A static Holstein distortion of the Kondo lattice model on the two-leg ladder at n = 1

Spin-½ electrons move on an infinite one-dimensional lattice with sites A, B, C and D in each cell. Each site i also has a localized spin ½, labelled i′. Each cell's bonds, with the far end's cell offset in brackets, are of two types:
  α (legs): A–C, B–D, C–A(1), D–B(1)
  β (rungs): A–B, C–D
Each site has three bonds.

  H = −Σ_bonds t T_ij + Σ_sites J_K S_i·S_i′,

with q_i = n_i − 1, T_ij = Σ_σ (c†_iσ c_jσ + h.c.) and S_i the spin at i. Here t = 1 and J_K = −4. There is n = 1 electron per site, and e is the ground-state energy per site. A static distortion adds u n_i to H on A and B, and subtracts it on C and D, at an elastic cost Ku² per site, with |u| ≤ 4. For which K does the minimum of Φ = e(u) + Ku² provably lie at u ≠ 0, and where?

Bounds on e, Φ and |u| are rounded outwards (lower ones down, upper ones up), and the limits on K down. Gaps come from the printed numbers.

Lower bounds come from Anderson's argument. In a symmetry-averaged state equivalent terms have equal means, so one cell of H − μ Σ q_i has the same mean as any cluster operator h with the same total coefficient for each type of term. That mean is at least the lowest level of h over all particle numbers, or the sum of these if several clusters share h. All sites are equivalent. At u ≠ 0 only the symmetries that keep the distortion count, so some types split. The coefficients are optimized on the sites A0 B0 C0 (I) and A0 C0 D0 (II), and then on A0 B0 C0 D0 A1, there with T_ij and S_i·S_j allowed on further pairs, in 7 s a point. Sites are named by position, so B1 is site B of cell 1. Upper bounds are from matrix-product states of bond dimension up to 56. The gap between the two is given relative to the energy 0.876 that the undistorted trial state gains over uncorrelated sites, filled at random so as to minimize just the on-site terms. At u = 0 these have energy −1.000.

At u = 0, with sites numbered from 1 as listed, the coefficients on three sites round to
  h on I = −1.33 T_13 − 0.67 T_12 − 5.33 S_1·S_1′.
  h on II = −2.67 T_12 − 1.33 T_23 − 10.67 S_2·S_2′.
With 0, 1, 2, … electrons the lowest levels are about 0.00, −2.30, −3.446, −3.446, −3.446, −2.30, 0.00 on I; 0.00, −4.60, −6.902, −6.902, −6.902, −4.60, 0.00 on II. The proved minima give e ≥ [−3.4460 − 6.9016]/4 ≥ −2.587.

At u = 2, the coefficients on three sites, at μ = 0, round to
  h on I = −2 T_13 − T_12 − 6.04 S_1·S_1′ − 1.96 S_3·S_3′ + 2.27 q_1 + 0.19 q_2 − 1.53 q_3.
  h on II = −2 T_12 − T_23 − 1.96 S_1·S_1′ − 6.04 S_2·S_2′ + 1.54 q_1 − 2.27 q_2 − 0.2 q_3.
The levels are about −0.93, −4.06, −6.234, −6.239, −6.241, −3.77, 0.93 on I; 0.93, −3.77, −6.239, −6.245, −6.248, −4.07, −0.93 on II. The proved minima give e ≥ [−6.2408 − 6.2485]/4 ≥ −3.123. A separate certificate, not shown, has less rounded coefficients, and its own minima over all particle numbers give −3.121.

The table's other lower bounds, including all those on 5 sites, come from separate certificates that are not shown. Unless stated otherwise, what follows uses the better lower bound in each row.
u | lower bound, 3 sites | lower bound, 5 sites | upper bound | gap
0 | −2.587 | −2.067 | −1.876 | 22%
0.25 | −2.595 | −2.105 | – | –
0.5 | −2.619 | −2.127 | −1.905 | 25%
1 | −2.718 | −2.230 | −1.970 | 30%
1.5 | −2.886 | −2.421 | −2.203 | 25%
2 | −3.121 | −2.690 | −2.535 | 18%
2.5 | −3.417 | −3.032 | −2.927 | 12%
3 | −3.762 | −3.425 | −3.354 | 8.1%
4 | −4.556 | −4.299 | – | –

The lattice distorts if some trial state has Φ below the lower bound at u = 0:
  u = 0.5: −1.905 is too high
  u = 1: −1.970 is too high
  u = 1.5: (−2.067 + 2.203)/1.5² proves it for K < 0.060
  u = 2: (−2.067 + 2.535)/2² proves it for K < 0.117
  u = 2.5: (−2.067 + 2.927)/2.5² proves it for K < 0.137
  u = 3: (−2.067 + 3.354)/3² proves it for K < 0.143
So u ≠ 0 for every K < 0.143. The bound from three sites would reach K < 0.085. If the trial energy at u = 0 were exact, the limit would be 0.168.

A symmetry reverses u, and e is concave in u since H is linear in it. So between grid points e lies above the chords of the lower bounds. At K = 0.11 the best trial state has Φ ≤ −3.354 + 0.11 × 3² ≤ −2.364.
range of u | slope of the chord | Φ is at least | verdict
0 to 0.25 | −0.152 | −2.099 | excluded
0.25 to 0.5 | −0.088 | −2.101 | excluded
0.5 to 1 | −0.206 | −2.121 | excluded
1 to 1.5 | −0.382 | −2.174 | excluded
1.5 to 2 | −0.538 | −2.250 | excluded
2 to 2.5 | −0.684 | −2.345 | excluded
2.5 to 3 | −0.786 | −2.435 | possible
3 to 4 | −0.874 | −2.540 | possible
Solving for the crossings, and rounding outwards, leaves 2.58 ≤ |u| ≤ 4.

At K = 0.079, u = 3 gives Φ ≤ −2.643, which leaves 2.78 ≤ |u| ≤ 4. At K = 0.2, u = 0 gives Φ ≤ −1.876, which leaves |u| ≤ 2.11. At K = 0.7, u = 0 gives Φ ≤ −1.876, which leaves |u| ≤ 0.63.